An infinite planar polyene chain of SiCl, with a cell of 7.1 bohr and model ions

The chain runs along x with period a = 7.1 bohr, and each cell holds Si at (0, 1, 0), (1/2, −1, 0) and Cl at (0, 5.1, 0), (1/2, −5.1, 0), given as (x/a, y, z) with y and z in bohr. The atoms are clamped model ions, with Z = 4, r_c = 1 for Si, and Z = 7, r_c = 0.74 for Cl. They repel as point charges, and attract an electron by −Z[erf(2r/r_c + 2) + erf(2r/r_c − 2)]/2r. Electrons, N = 22 per cell, move in all of three-dimensional space with kinetic energy p²/2 and repulsion 1/r (atomic units). Bound the ground-state energy per cell, e, in the limit of long periodic supercells.

Bounds are rounded outwards (lower ones down, upper ones up). Gaps and percentages come from the printed numbers.

From below. Replace the repulsion by erf(r/s)/r with s = 1.4, which is smaller and has a positive Fourier transform. Its energy then lies above its tangent at any reference charge (Onsager). Neutralize each ion by Gaussian clouds ∝ exp(−r²/w²), with the charges Si 2.1 (w = 2) + 1.9 (w = 2.6); Cl 7 (w = 1.5). The electrons become independent, and a cloud of charge q adds q erf(r/√(w² + s²))/r to its ion's potential, which makes it short-ranged:

r | 0.4 | 0.8 | 2 | 3 | 4
Si | 1.2 | 0.22 | −0.58 | −0.15 | −0.037
Cl | 2.1 | −1.5 | −0.59 | −0.090 | −0.010

The constants per cell are −N/(s√π) = −8.866 for the electrons' self-energy, −26.891 for the clouds', and 1.695 from the leftover repulsions Σqq′ erfc(d/√(w² + w′² + s²))/d between sites at distance d. They come from these pairs, at unrounded d:

pair | d | number per cell | energy
Si–Si | 4.075 | 2 | 0.816
Si–Cl | 4.100 | 2 | 0.827
Si–Cl | 7.058 | 4 | 0.024
Si–Si | 7.100 | 2 | 0.024
Cl–Cl | 7.100 | 2 | 0.001
others | – | – | 0.003

Neumann walls can only lower the levels, so cut space at a centred tube of cross-section 19 × 11. Outside it the potential exceeds −0.0074, so nothing there lies below the Fermi level, −0.0533. Each screened ion's potential is negative from the walls on, so adding its mirror images lowers the potential inside and makes it periodic. Those bands are certified with 4429 cosine and plane waves, where a Schur complement for the others costs 0.065, and on 16 k-points, where concavity in k costs 0.0084. With both allowances they sum to at least −7.873, and the occupied ones, with all but the farthest waves' part of that complement, are:

band | parity | near k = 0 | sampled range | electrons | energy
1 | even in z | −0.821 | −0.821 to −0.818 | 2 | −1.640
2 | even in z | −0.821 | −0.821 to −0.818 | 2 | −1.639
3 | even in z | −0.489 | −0.489 to −0.417 | 2 | −0.922
4 | even in z | −0.339 | −0.398 to −0.339 | 2 | −0.714
5 | even in z | −0.274 | −0.284 to −0.274 | 2 | −0.555
6 | even in z | −0.213 | −0.282 to −0.213 | 2 | −0.507
7 | even in z | −0.199 | −0.231 to −0.199 | 2 | −0.434
8 | odd in z | −0.231 | −0.231 to −0.219 | 2 | −0.450
9 | even in z | −0.137 | −0.229 to −0.137 | 2 | −0.384
10 | odd in z | −0.224 | −0.224 to −0.218 | 2 | −0.441
11 | odd in z | −0.112 | −0.112 to −0.039 | 1.75 | −0.160
12 | even in z | −0.053 | −0.053 to 0.005 | 0.25 | −0.013
The energies total −7.859. Concavity, the farthest waves and rounding take off another 0.014.

From above. Take Bloch orbitals that vanish on the walls (3910 waves, periodic parts frozen around each of 6 k-points). Confining the electric field to the tube can only raise its energy (Thomson), which bounds the electrostatics by an Ewald sum over mirror images, whose cores only repel. The freezing damps exchange at separation r by no more than a factor 1 − (r/23)², and what lies beyond is negative and dropped.

trial state | kinetic | ions and Hartree ≤ | exchange ≤ | e ≤ | time
unpolarized | 12.292 | −40.387 | −6.974 | −35.06 | 20 s

The lower bound depends on the clouds as follows, each with its own s. The sums list the three constants in the order above, and gaps are relative to the trial state's exchange energy.

clouds | s | constants + bands | e ≥ | gap to −35.06, over 6.974 | time
points (w = 0) | 2.3 | −5.397 − 31.889 + 0.256 − 9.973 | −47.01 | 171% | 18 s
Si 4 (w = 2.3); Cl 7 (w = 1.5) | 1.4 | −8.866 − 26.852 + 1.676 − 7.895 | −41.94 | 99% | 18 s
Si 2.1 (w = 2) + 1.9 (w = 2.6); Cl 7 (w = 1.5) | 1.4 | −8.866 − 26.891 + 1.695 − 7.873 | −41.94 | 99% | 18 s

At fixed clouds, s trades two losses, measured here in the best trial state: the dropped repulsion erfc(r/s)/r, mirror images included, and the energy of the density's fluctuations about its mean.

s | dropped repulsion | fluctuations | constants + bands | e ≥
0.63 | 0.598 | 13.2 | −19.702 − 30.491 + 1.230 − 2.079 | −51.05
0.98 | 1.45 | 6.76 | −12.665 − 29.024 + 1.393 − 3.623 | −43.92
1.4 | 2.90 | 3.65 | −8.866 − 26.891 + 1.695 − 7.873 | −41.94
1.8 | 4.61 | 2.27 | −6.896 − 24.760 + 2.102 − 13.159 | −42.72
2.1 | 6.02 | 1.67 | −5.911 − 23.209 + 2.489 − 17.387 | −44.02

The walls can also be moved in. The spreads are the electrons' uncertified rms y and z.

tube | potential outside ≥ | e ≥ (Neumann) | spread | e ≤ (Dirichlet) | spread
15 × 7 | −0.29 | −43.34 | some at the floor | −34.14 | 4.21, 1.17
17 × 9 | −0.041 | −42.03 | 4.36, 1.31 | −34.94 | 4.28, 1.26
19 × 11 | −0.0074 | −41.94 | 4.33, 1.30 | −35.06 | 4.31, 1.31

So −41.94 ≤ e ≤ −35.06, a gap of 0.313 per electron. Per cell it is 99% of the trial exchange energy and 20% of the upper bound's size. Narrowing the tube to 15 × 7 costs 1.40 below and 0.92 above, and there the proved floor outside, which is not sharp, limits the Fermi level. At s = 1.4 the two losses make up 42.2% and 53.1% of the gap, and the band sum's allowances 1.1%, which leaves 3.6% for the rest.